18 electrons in a three-dimensional parabolic dot

N = 18 electrons have H = Σ½(pᵢ² + rᵢ²) + ΣV(rᵢⱼ) on ℝ³, in oscillator units, with V = 0.25/r for each of 153 pair distances r. This is Hooke's atom with ω = 16 in atomic units. E is the ground-state energy.

Bounds are rounded outwards (lower ones down, upper ones up), and the constants in the tangent and Onsager bounds in the safe direction. Gaps come from the printed numbers.

Filling shells gives 2 × 1.5 + 6 × 2.5 + 10 × 3.5 = 53 for V = 0, of which 51.5 is internal. Keeping fractions x of the internal kinetic energy and y of the trap leaves 51.5√(xy).

Tangent: convexity in r² gives 1/r ≥ 3/(2 × 2.65) − r²/(2 × 2.65³). Over 153 pairs that uses 18 × 0.25/2.65³ ≤ 0.24182 of the trap, so E ≥ 1.5 + 51.5√0.75818 + 57.375/2.65, at least 67.99.

Pairs: give them 0.05 of the kinetic energy and 0.29 of the trap, as 0.1p²/18 + 0.29r²/36 + 0.25/r each. Its levels are certified to be at least 0.1621 if even and 0.1639 if odd, and the Young diagram [2⁹] allows the most even pairs, (153 − 63)/2 = 45. So E ≥ 1.5 + 51.5√(0.95 × 0.71) + 45 × 0.1621 + 108 × 0.1639 ≥ 68.79. Giving them everything, as Hall and Post do, yields 59.90.

Onsager: centre a countercharge 18 on the centre of mass, ρ = 0, filling a ball of radius 2.55. Its potential is at least 27(1 − ρ²/19.5075)/2.55, and its self-energy is 194.4/2.55. Spreading each electron in a ball of radius 2.55/∛18 costs at most 0.9∛18/2.55. As field energy is positive, ΣV + 0.27139 × ½Σρᵢ² ≥ 0.25 × (114.352 − 16.650) up to rounding, so E ≥ 1.5 + 51.5√0.72861 + 24.425, at least 69.88.

From above, average the C(12, 10) determinants of least quanta at internal frequency Ω. By relative quanta q, with 1/r in units of √(Ω/2π):
q | pairs | ⟨1/r⟩ | product
0 | 3447/176 | 2 | 39.170
1 | 1641/22 | 4/3 | 99.455
2 | 1839/88 | 7/6 | 24.381
3 | 375/11 | 1 | 34.091
4 | 675/176 | 11/12 | 3.516
The sum is 200.613, so the energy is 1.5 + 25.75(Ω + 1/Ω) + 20.008√Ω, and Ω = 0.84 gives E ≤ 72.13.

Relative to the shift 72.13 − 53, the gaps are 22% for the tangent, 17% for pairs and 12% for Onsager, so 69.88 ≤ E ≤ 72.13.

For other N:
N | free | tangent point | tangent bound | radius | Onsager | Ω | upper
9 | 21.5 | 2.35 | 25.42 | 2.3 | 25.64 | 0.89 | 26.53
17 | 49.5 | 2.6 | 62.91 | 2.55 | 64.53 | 0.84 | 66.62
19 | 56.5 | 2.65 | 73.16 | 2.55 | 75.33 | 0.83 | 77.74
36 | 132 | 3 | 186.80 | 2.9 | 196.49 | 0.78 | 202.02